Randomly cut springs in a harmonic sodalite net: the zero-point energy

Atoms of mass 1 on the infinite sodalite net (the corners and edges of space-filling truncated octahedra) have one displacement x each. A site has 4 neighbours. A bond costs ½K(x_i − x_j)², with K = 1. Independently, with probability 1/2, each bond is removed.
Bound the quantum ground-state energy per atom, e, with ħ = 1.

Bounds and ranges, including those in percent, are rounded outwards (lower ends down, upper ends up). Gaps and other percentages come from the printed bounds.

Let ξ = 1 or 0 be the factor on a bond's stiffness, so that ξ_k = ⟨ξᵏ⟩ = 1/2 for every k ≥ 1. With D the force-constant matrix in mass-weighted coordinates, e = ½ tr √D per atom. This is 0.960507 to 0.960571 if every ξ = 1, and 0 if every ξ = 0. It is jointly concave in the ξ's and, as a trace norm, jointly convex in their square roots. By Jensen's inequality, the uniform crystal with ξ = 1/2 gives e ≤ 0.680, and that with ξ = 1/4 = ⟨√ξ⟩² gives e ≥ 0.480. The latter is also the energy of two pure domains, up to rounding.

At most μ₀ = 1 mode per atom can have ω > 0. The moments μ_k = tr Dᵏ per atom are sums over closed walks on the springs. Staying on one has the weight K(1/m_i + 1/m_j), and stepping to another at the same atom ±K/m. Using one bond j times brings a factor ξ_j:
μ₁ = 4ξ₁ = 2
μ₂ = 8ξ₂ + 12ξ₁² = 7
μ₃ = 16ξ₃ + 72ξ₁ξ₂ + 24ξ₁³ = 29
μ₄ = 32ξ₄ + 192ξ₁ξ₃ + 108ξ₂² + 312ξ₁²ξ₂ + 28ξ₁⁴ = 527/4
μ₅ = 64ξ₅ + 480ξ₁ξ₄ + 600ξ₂ξ₃ + 1080ξ₁²ξ₃ + 1200ξ₁ξ₂² + 760ξ₁³ξ₂ + 40ξ₁⁵ = 2543/4

Now 2e sums ω over the modes, and μ_k sums ω²ᵏ. By Hölder's inequality, e ≤ ½√(μ₀μ₁) ≤ 0.7072 and e ≥ ½√(μ₁³/μ₂) ≥ 0.5345. Polynomials that are nonnegative for ω ≥ 0 and have no odd power beyond ω, summed over the modes, do better:
(ω − 1)²(ω − 2)²(ω² + 6ω + 11) = ω⁶ − 12ω⁴ + 75ω² − 108ω + 44 ≥ 0, so 216e ≤ 44μ₀ + 75μ₁ − 12μ₂ + μ₃, or e ≤ 0.6436.
ω(ω − 1.5)²(ω − 2)²(244ω³ + 1708ω² + 4309ω + 4116) = 244ω⁸ − 3194ω⁶ + 16155.25ω⁴ − 47655ω² + 37044ω ≥ 0, so 74088e ≥ 47655μ₁ − 16155.25μ₂ + 3194μ₃ − 244μ₄, or e ≥ 0.5763.

Such polynomials with n double roots need the moments up to μ_2n, and the best roots are Gauss nodes. The moments are exact, from an expansion in the fluctuations of ξ with the listed number of terms.
n | μ_2n/μ_(2n−1) | terms | e ≥ | e ≤ | gap/upper bound | seconds from n − 1 to n
2 | 4.54 | 113 | 0.580 | 0.642 | 9.7% | 0.002
3 | 5.04 | 873 | 0.594 | 0.627 | 5.3% | 0.003
4 | 5.34 | 6458 | 0.6007 | 0.6211 | 3.3% | 0.01
5 | 5.54 | 46774 | 0.6034 | 0.6179 | 2.3% | 0.1
6 | 5.69 | 335018 | 0.6051 | 0.6160 | 1.8% | 1
7 | 5.80 | 2383030 | 0.6061 | 0.6147 | 1.4% | 13
In all, 0.6061 ≤ e ≤ 0.6147.

The random mixture lies 26.1% to 28.0% above two pure domains. At other probabilities, with n = 6:
probability | μ₁ | μ₂ | e ≥ | e ≤ | excess over domains
0.1 | 3.6 | 16.92 | 0.90210 | 0.90310 | 4.3% to 4.5%
0.25 | 3 | 12.75 | 0.80603 | 0.80833 | 11.8% to 12.3%
0.75 | 1 | 2.75 | 0.33249 | 0.33341 | 38.4% to 38.9%
0.9 | 0.4 | 0.92 | 0.138386 | 0.138411 | 44.06% to 44.11%